Ground-state bootstrap of an anharmonic well in a magnetic field

A spinless particle of unit mass and charge moves in ℝ², with ħ = 1, in a uniform field B = 2 across the plane. H = ½(p − A)² + V, with A = ½B(−y, x) and
  V = −0.5(x² + y²) + (x² + y²)² + 0.5x²y².
Bound the ground energy E₀ on both sides.

Bounds, including those on V and trial energies, are rounded outwards (lower ones down, upper ones up). Widths, growth factors and percentages come from the printed numbers, and keep two significant digits.

Expanded,
  H = 0.5p_x² + 0.5p_y² − xp_y + yp_x + x⁴ + 2.5x²y² + y⁴.
Means are averaged over the symmetries (x, y) → (−x, −y); y → −y with complex conjugation; (x, y) → (y, −x). The equations of motion are
  i[H, x] = p_x + y
  i[H, y] = p_y − x
  i[H, p_x] = p_y − 4x³ − 5xy²
  i[H, p_y] = −p_x − 5x²y − 4y³
and stationarity gives
  O = xp_x: ⟨p_x²⟩ + ⟨xp_y⟩ + ⟨yp_x⟩ − 4⟨x⁴⟩ − 5⟨x²y²⟩ = 0
  O = yp_y: ⟨p_y²⟩ − ⟨xp_y⟩ − ⟨yp_x⟩ − 5⟨x²y²⟩ − 4⟨y⁴⟩ = 0
No operator lowers the ground energy, so ⟨O†[H, O]⟩ ≥ 0:
  O = x − iy: −⟨xp_y⟩ + ⟨yp_x⟩ + ⟨x²⟩ + ⟨y²⟩ + 1 ≥ 0
  O = p_x + ip_y: −⟨p_x²⟩ − ⟨p_y²⟩ + 4⟨x³p_y⟩ − 5⟨x²yp_x⟩ + 5⟨xy²p_y⟩ − 4⟨y³p_x⟩ + 8.5⟨x²⟩ + 8.5⟨y²⟩ ≥ 0
  O = p_x − ip_y: ⟨p_x²⟩ + ⟨p_y²⟩ − 4⟨x³p_y⟩ + 5⟨x²yp_x⟩ − 5⟨xy²p_y⟩ + 4⟨y³p_x⟩ + 8.5⟨x²⟩ + 8.5⟨y²⟩ ≥ 0
  O = p_x − ix: −⟨p_x²⟩ + ⟨xp_y⟩ − ⟨yp_x⟩ − 4⟨x⁴⟩ − 5⟨x²y²⟩ + 6⟨x²⟩ + 2.5⟨y²⟩ + 0.5 ≥ 0
  O = p_y − iy: −⟨p_y²⟩ + ⟨xp_y⟩ − ⟨yp_x⟩ − 5⟨x²y²⟩ − 4⟨y⁴⟩ + 2.5⟨x²⟩ + 6⟨y²⟩ + 0.5 ≥ 0
Products of x and p are Weyl-ordered.

The lowest Landau level and V ≥ −0.063, which a sum of squares proves, give E₀ ≥ 0.937. With mixed moments, H equals 1.16 + 0.52x²y² + Σ v†Gv, where the positive pivots of G's Gaussian elimination show that it is a sum of squares:
  v = (y², x², 1), G = [1, 0.99, −0.63; 0.99, 1, −0.63; −0.63, −0.63, 0.424], pivots ≈ 1.0, 0.020, 0.025
    v†Gv = x⁴ + 1.98x²y² + y⁴ − 1.26x² − 1.26y² + 0.424
  v = (p_y, ip_x, iy, x), G = [0.5, −0.315, −0.792, −0.5; −0.315, 0.5, 0.5, 0.792; −0.792, 0.5, 1.26, 0.793; −0.5, 0.792, 0.793, 1.26], pivots ≈ 0.50, 0.30, 0.0055, 0.0054
    v†Gv = 0.5p_x² + 0.5p_y² − xp_y + yp_x + 1.26x² + 1.26y² − 1.584
So E₀ ≥ 1.16.

By themselves, squares O†O with O above weight 2 add nothing, since their leading terms can't cancel. They count in the rows that impose both ⟨O†O⟩ ≥ 0 and ⟨O†[H, O]⟩ ≥ 0. The weights are 1 for x and y and 2 for each momentum. The table has the least and greatest ⟨H⟩ that the constraints allow, for all O up to a weight, from exactly checked semidefinite duals. The width between them is relative to E₀ − min V ≈ 1.57.

constraints | free moments | lower | upper | width | seconds
squares only | 5 | 1.19 | none | — | 0.02
both, weight 2 | 5 | 1.19 | 1.96 | 0.49 | 0.04
both, weight 3 | 10 | 1.5040 | 1.551 | 0.030 | 0.07
both, weight 4 | 16 | 1.507034 | 1.50740 | 2.3×10⁻⁴ | 0.1
both, weight 5 | 25 | 1.50705036 | 1.50705103 | 4.3×10⁻⁷ | 0.4

A trial state with 46 oscillator states a mode gives E₀ ≤ 1.50705040. With constraints left out at weight 4, each bound's distance from the opposite end of the best interval, [1.50705036, 1.50705040], grows by the factor in brackets:

restriction | lower | upper
momenta appear in no product | 1.485 (×1300) | 1.96 (×1300)
no product of two momenta | 1.50693 (×7.3) | 1.50770 (×1.9)
no O above weight 2 mixes variables | 1.495 (×730) | 1.542 (×100)
⟨O†[H, O]⟩ ≥ 0 only to weight 3, stationarity kept | 1.5040 (×190) | 1.551 (×130)
⟨O†O⟩ only to weight 3 | 1.5055 (×95) | 1.519 (×34)

With ⟨H⟩ at most the trial state's energy, the constraints bound other means, beside uncertified values.

mean of | certified at weight 4 | an optimum with squares only
L = xp_y − yp_x | [0.000095, 0.000148] | 0 within 10⁻⁴
x² + y² | [0.50690, 0.50700] | 0.63
(x² + y²)² | [0.47329, 0.47336] | 0.40

The trial states (x + iy)ᵐ exp(−(x² + y²)/4v) have energies
  m = 0: 0.25/v + 8.5v² ≤ 1.532 at v = 0.25
  m = 1: 0.5/v − 1 + 25.5v² ≤ 2.506 at v = 0.21
At B = 0, weight 4 and a trial state put the ground energy in [1.241111, 1.241139], so the diamagnetic shift is in [0.2659113, 0.2659394]. Keeping the zero-field state adds B²⟨x² + y²⟩/8 ≈ 0.2794, which is 5.1% above the shift's upper bound. In other fields, at weight 4:

B | E₀ | ⟨xp_y − yp_x⟩
1 | [1.31006, 1.31091] | [−0.0001, 0.0004]
3 | [1.80710, 1.80724] | [0.0001, 0.0004]
4 | [2.180767, 2.180813] | [0.0001, 0.0003]